The saturation field of the spin-½ Heisenberg J₁–J₂–J₃ chain

Each site n ∈ ℤ has a spin Sₙ of length ½ (ħ = 1), and

H = H₀ − h Sᶻ_total, with H₀ = Σₙ [−Sₙ·Sₙ₊₁ + 0.25 Sₙ·Sₙ₊₂ + 0.75 Sₙ·Sₙ₊₃].

Bracket h_sat, the least h at which the polarized state is a ground state.

Bounds are rounded outwards (lower ones down, upper ones up), but values after ≈ are rounded to the nearest. Excesses come from the printed numbers.

The polarized state has ⟨H₀⟩ = −1/4 + 0.25 × 1/4 + 0.75 × 1/4 = 0 per site. A magnon (one spin lowered by a step) of momentum k costs h + T(k), with T(k) = −cos k + 0.25 cos 2k + 0.75 cos 3k.

With u = cos k, h + T = h + 3u³ + 0.5u² − 3.25u − 0.25. This is h at k = 0 and h + 0.5 at k = π. Over all k, the largest root in h occurs at k ≈ 0.315π. Below it a magnon lowers the energy, so h_sat ≥ h₁ ≈ 1.387148.

For each spin let ν = ½ − Sᶻ and β = S⁺. Then, summing the quadratic form over sites, H = const + β†(h + T)β + V, with

V = Σₙ [−νₙνₙ₊₁ + 0.25 νₙνₙ₊₂ + 0.75 νₙνₙ₊₃].

Magnons attract through νₙνₙ₊₁, so h₁ might not suffice.

From above, H is the sum of the translates of

K = −(1/3) (S₁·S₂ + S₂·S₃ + S₃·S₄) + (1/8) (S₁·S₃ + S₂·S₄) + (3/4) S₁·S₄ − h[(1/4) (Sᶻ₁ + Sᶻ₂ + Sᶻ₃ + Sᶻ₄)],

whose polarized state lies below all its states with 1, 2, 3 and 4 magnons beyond h ≈ 2.7693, 1.385, 0.923 and 0.000, so h_sat ≤ 2.770. Longer runs of sites, and added terms that cancel between translates, give these upper bounds:

cluster | equal shares | best terms added | excess over 1.38714 | time
S₁…S₄ | 2.770 | 1.402 | 1.1% | 0.04 s
S₁…S₅ | 1.889 | 1.38715 | 0.00072% | 0.05 s

So 1.38714 ≤ h_sat ≤ 1.38715, which is within 0.00001 of h₁. The upper bound comes from the row S₁…S₅, by a separate certificate that is not printed.

With coupling g on Sₙ·Sₙ₊₃, the cluster S₁…S₆ confirms each h₁ as h_sat to 0.00001:

g | h₁ | reached at
0.375 | 0.6467 | k ≈ 0.301π
1.125 | 2.1334 | k ≈ 0.321π
1.5 | 2.8815 | k ≈ 0.324π
2.25 | 4.3794 | k ≈ 0.327π
3 | 5.8783 | k ≈ 0.328π